Lower bounds from spin-reflection positivity for an acyclic C₁₁H₁₃ radical in the Pariser–Parr–Pople model

The molecule is C₁₁H₁₃, with the SMILES [CH2]C(=C)C(C=CC=C)=CC=C. Its 11 carbons, numbered in that order, have one π orbital each, and the 10 bonds are 1–2–3, 4–5–6–7–8, 9–10–11, 2–4 and 4–9. The Hamiltonian is H = −t Σ hᵢⱼ + U Σ nᵢ↑nᵢ↓ + Σ Vᵢⱼ(nᵢ − 1)(nⱼ − 1), where hᵢⱼ = Σσ (c†ᵢσ cⱼσ + h.c.) hops along a bond. Here t = 2.4 eV and U = 8 eV. The geometry is idealized as flat, with bonds of 1.4 Å and 120° angles; 1–2–4–5, 9–4–5–6, 2–4–9–10, 4–5–6–7, 5–6–7–8 and 4–9–10–11 are trans. The last sum has each pair of atoms once. At r Å apart, Vᵢⱼ is the screened form U/(2√(1 + 0.6117r²)) rounded to 0.01 eV, which at the shortest distances gives 2.70 eV at 1.40 Å, 1.87 eV at 2.42 Å and 1.66 eV at 2.80 Å.

E(M) is the lowest energy of this finite lattice model with 11 π electrons and Sᶻ = M, that is, with total spin at least M. We certify these energies and the spin gap.

Bounds are rounded outwards (lower ones down, upper ones up), unless marked ≈. Differences and percentages come from the printed numbers.

Atoms 1, 3, 4, 6, 8 and 10 form one sublattice, against five in the other, and we start from half the difference, M = 1/2. Exchange particles and holes for the down spins, with a sign on one sublattice. A state becomes a 462×462 matrix W, indexed by the occupations a of six up electrons and b of six down holes. H acts as L(W) = TW + WT + D∘W, where T is the spinless hopping, ∘ multiplies entries, and D(a, b) = ½Σᵢⱼ Vᵢⱼ(aᵢ − bᵢ)(aⱼ − bⱼ) with Vᵢᵢ = 8 eV. Moving one electron from atom 1 to 2 costs D = 8 − 2.7 = 5.3 eV. The matrix V has no eigenvalue below 4.63 eV, so the cross term −a·Vb is minus a Gram matrix.

Replacing a Hermitian W by |W| can't raise that term and changes no other, so some lowest state has W₀ ⪰ 0 (Lieb). If W ≻ 0 and L(W) ⪰ eW, then E(1/2) tr(W₀W) = tr(W₀L(W)) ≥ e tr(W₀W). This matrix form of Barta's bound needs only 462×462 factorizations for 213,444 amplitudes. The Hückel levels are ±5.142, ±3.800, ±3.394, ±2.137, ±0.795 and 0 eV. W = 1 has L(W) = 2T, so the lowest six give e ≈ 2×(−15.268) = −30.536 eV. The best determinant found gives −17.16977 eV and a converged Lanczos vector −19.07189 eV. Errors below are measured from the latter, as shares of the correlation energy between the two, 1.90212 eV.

The matrix exp(−βT) is a projected spin-density-wave state, and multiplying its entries by exp(−gD), a Jastrow factor, keeps it positive (β and g are in 1/eV). With tr W² = 1 and δ = 10⁻⁷ added to the diagonal, the largest e and the Rayleigh quotient bracket E(1/2) (a dash is below −100):

β | g = 0 | g = 0.02 | g = 0.05 | g = 0.07 | g = 0.1
0.2 | [−21.5, −15.4] | [−22.0, −14.8] | [−22.7, −13.7] | [−23.3, −12.9] | [−24.0, −11.6]
0.4 | [–, −17.5] | [−52, −17.8] | [−20.4, −17.8] | [−20.5, −17.4] | [−21.3, −16.6]
0.5 | [–, −17.4] | [−81, −17.9] | [−25.0, −18.31] | [−20.01, −18.21] | [−20.7, −17.6]
1 | [–, −16.5] | [–, −17.4] | [−50, −18.39] | [−36, −18.68] | [−27.4, −18.66]
2 | [–, −16.1] | [–, −17.1] | [−86, −18.14] | [−67, −18.53] | [−51, −18.64]
5 | [–, −15.9] | [–, −17.0] | [–, −18.0] | [–, −18.45] | [−98, −18.59]

The best lower bound here, at β = 0.5 and g = 0.07, errs by 49%, and the best upper bound, at β = 1 and g = 0.07, by 21%. The latter state's own lower bound is worse than that of W = 1. Lanczos vectors grown from W = 1 needn't be positive, so δ is tuned for their lower bounds.

steps | least eigenvalue of W | δ | E(1/2) ≥ | error | E(1/2) ≤ | error
4 | −0.03 | 0.1 | −23.70 | 243% | −15.738 | 175%
8 | −0.009 | 0.1 | −21.14 | 109% | −18.588 | 25%
12 | −0.004 | 0.1 | −23.82 | 250% | −18.942 | 6.8%
16 | −0.003 | 0.1 | −24.98 | 311% | −19.045 | 1.4%
24 | −2×10⁻⁴ | 0.001 | −20.46 | 73% | −19.07160 | 0.015%
32 | −4×10⁻⁵ | 10⁻⁴ | −19.74 | 35% | −19.07188 | 0.00053%

After 98 Lanczos steps, W's eigenvalues begin 0.843, 0.305, 0.214, 0.187 and 0.163. With δ = 10⁻⁹ it proves −19.07190 ≤ E(1/2) ≤ −19.07189 eV, in 3.7 s. Other sectors go the same way.

M | size of W | free electrons | E(M) ≥ | E(M) ≤ | E(M) − E(M − 1)
1/2 | 462 | −30.536 | −19.0719 | −19.0718 | –
3/2 | 330 | −28.946 | −18.0913 | −18.0912 | [0.9805, 0.9807]
5/2 | 165 | −24.672 | −15.3625 | −15.3624 | [2.7287, 2.7289]
7/2 | 55 | −17.884 | −11.1156 | −11.1155 | [4.2468, 4.2470]
9/2 | 11 | −10.284 | −6.4288 | −6.4287 | [4.6867, 4.6869]
11/2 | 1 | 0.000 | 0.0000 | 0.0000 | [6.4287, 6.4288]

So the ground state is a doublet, and the lowest state of higher spin is 0.9805 to 0.9807 eV above it, against 1.590 eV for free electrons.